Bosons at fillings 2/3, 3/2 and 20 of graphene's N = 1 Landau level, with Yukawa repulsion

Spinless bosons on the infinite plane are confined to graphene's N = 1 Landau level, with ν particles per flux quantum. Lengths are in magnetic lengths. The pair potential is v(r) = exp(−1.5r)/r, with transform v̂(k) = 2π/√(k² + 2.25). The level's form factor is F = 1 − (1/4)x, with x = k². We bound ε, the least interaction energy per particle less the uniform mean field, in this projected model.

Bounds are rounded outwards: lower ones and their terms down, and upper ones (the trial states' energies) up. Gaps and percentages come from the printed numbers.

The guiding centres Rⱼ have a structure factor s = ⟨|Σⱼ exp(ik·Rⱼ)|²⟩/N ≥ 0, averaged over angles and without the mean density's peak. Write x = k² and [f] = ∫s f exp(−x/2) dx. A particle has on average aₘ = 2ν − 2(−1)ᵐ + [Lₘ] ≥ 0 partners of relative angular momentum m, with Laguerre's Lₘ(x). The statistics make aₘ = 0 for odd m. With U = (1 − (1/4)x)² v̂/(4π), ε = ε₀ + [U]/2, where ε₀ = −½∫U exp(−x/2) dx = −0.1367, rounded down. Since s ≥ 0, any W ≤ U has [W] ≤ [U]. A certificate is a W whose moment the constraints bound from below. Interval arithmetic proves each inequality for all x > 0.

ν = 2/3.
W = −0.0052L₁ − 0.0051L₃ + 0.0017L₅ + 0.0012L₆ + 0.0006L₇ = −0.0068 + 0.0006x + 0.0323x²/2 − 0.0569x³/6 + 0.0475x⁴/24 − 0.0215x⁵/120 + 0.0054x⁶/720 − 0.0006x⁷/5040 ≤ U

x | 0.5 | 1 | 2 | 3.7 | 7 | 11.1 | 18.9
U | 0.2308 | 0.1560 | 0.0606 | 0.0012 | 0.0925 | 0.4311 | 1.509
W | −0.0035 | 0.0023 | 0.0095 | 0.0010 | 0.0610 | 0.4310 | 1.500

So [W] = 0.0184 + 0.0136ν + 0.0012a₆, and ε ≥ −0.1367 + 0.0137 = −0.1230.

ν = 3/2.
W = −0.005L₁ − 0.00501L₃ + 0.00152L₅ + 0.00103L₆ + 0.00044L₇ = −0.00702 + 0.00317x + 0.02486x²/2 − 0.04619x³/6 + 0.03845x⁴/24 − 0.01694x⁵/120 + 0.00411x⁶/720 − 0.00044x⁷/5040 ≤ U

x | 0.5 | 1 | 2 | 3.8 | 7 | 11.7 | 19.2
U | 0.2308 | 0.1560 | 0.0606 | 0.0005 | 0.0925 | 0.4961 | 1.559
W | −0.0032 | 0.0023 | 0.0089 | 0.0005 | 0.0574 | 0.4957 | 1.529

So [W] = 0.01816 + 0.01404ν + 0.00103a₆, and ε ≥ −0.1367 + 0.0196 = −0.1171.

ν = 20.
W = −0.0033L₁ − 0.0041L₃ + 0.0008L₅ = −0.0066 + 0.0116x − 0.0043x²/2 − 0.0039x³/6 + 0.004x⁴/24 − 0.0008x⁵/120 ≤ U

x | 0.5 | 1 | 2 | 3.9 | 7 | 10 | 13.6
U | 0.2308 | 0.1560 | 0.0606 | 0.0001 | 0.0925 | 0.3214 | 0.7234
W | −0.0014 | 0.0024 | 0.0053 | −0.0001 | 0.0344 | 0.2444 | 0.7184

So [W] = 0.0132 + 0.0132ν, and ε ≥ −0.1367 + 0.1386 = 0.0019.

From above, a condensate with one vortex in each cell of area 2π has ε = νΣU(G²) exp(−G²/2), over nonzero reciprocal vectors. The triangular lattice's first shells, of six each, have G² = 4π/√3 times 1, 3 and 4, where U = 0.1074, 2.013 and 3.499. The table sums all shells, unrounded, and its rectangular lattice is the best of 93 shapes tried. Laughlin's 1/p state has aₘ = 0 for m < p, so its energy is at most the largest that the constraints then allow.

State | ν = 2/3 | ν = 3/2 | ν = 20
triangular vortex lattice | 0.012 | 0.027 | 0.348
square vortex lattice | 0.010 | 0.022 | 0.283
rectangular vortex lattice, sides 1 : √3 | 0.006 | 0.012 | 0.155
domains of Laughlin's 1/2 and a vortex lattice | −0.001 (lattice at ν = 3/4) | 0.065 (lattice at ν = 7/4) | –

Optimized lower bounds follow, first from the pair constraints up to a given m, and last with one group of them left out.

Constraints | ν = 2/3 | ν = 3/2 | ν = 20 | Time
s ≥ 0 alone | −0.137 | −0.137 | −0.137 | –
m ≤ 1 | −0.137 | −0.137 | −0.137 | 0.02 s
m ≤ 3 | −0.137 | −0.137 | −0.137 | 0.03 s
m ≤ 5 | −0.126 | −0.120 | 0.004 | 0.04 s
m ≤ 7 | −0.123 | −0.118 | 0.015 | 0.05 s
m ≤ 11 | −0.123 | −0.117 | 0.016 | 0.07 s
m ≤ 15 | −0.122 | −0.117 | 0.016 | 0.1 s
m ≤ 19 | −0.122 | −0.117 | 0.016 | 0.1 s
m ≤ 19 without the statistics' zeros | −0.137 | −0.137 | −0.137 | –
m ≤ 19 without aₘ ≥ 0 | −0.126 | −0.120 | 0.007 | –

With gaps relative to |ε₀|:
At ν = 2/3, −0.122 ≤ ε ≤ −0.001 (89%).
At ν = 3/2, −0.117 ≤ ε ≤ 0.012 (94%).
At ν = 20, 0.016 ≤ ε ≤ 0.155 (102%).

The first amplitudes at the relaxations' optima are uncertified, and 0 means under 0.0005.

m | 0 | 2 | 4 | 6
pseudopotential Vₘ | 0.188 | 0.0420 | 0.00407 | 0.000863
ν = 2/3: aₘ with pair constraints | 0.39 | 2.41 | 6.11 | 0
ν = 3/2: aₘ with pair constraints | 2.60 | 5.40 | 12.29 | 0
in the best trial state | 4.02 | 5.31 | 10.53 | 0.93
ν = 20: aₘ with pair constraints | 51.54 | 73.21 | 142.89 | 0
in the best trial state | 53.56 | 70.80 | 140.38 | 12.37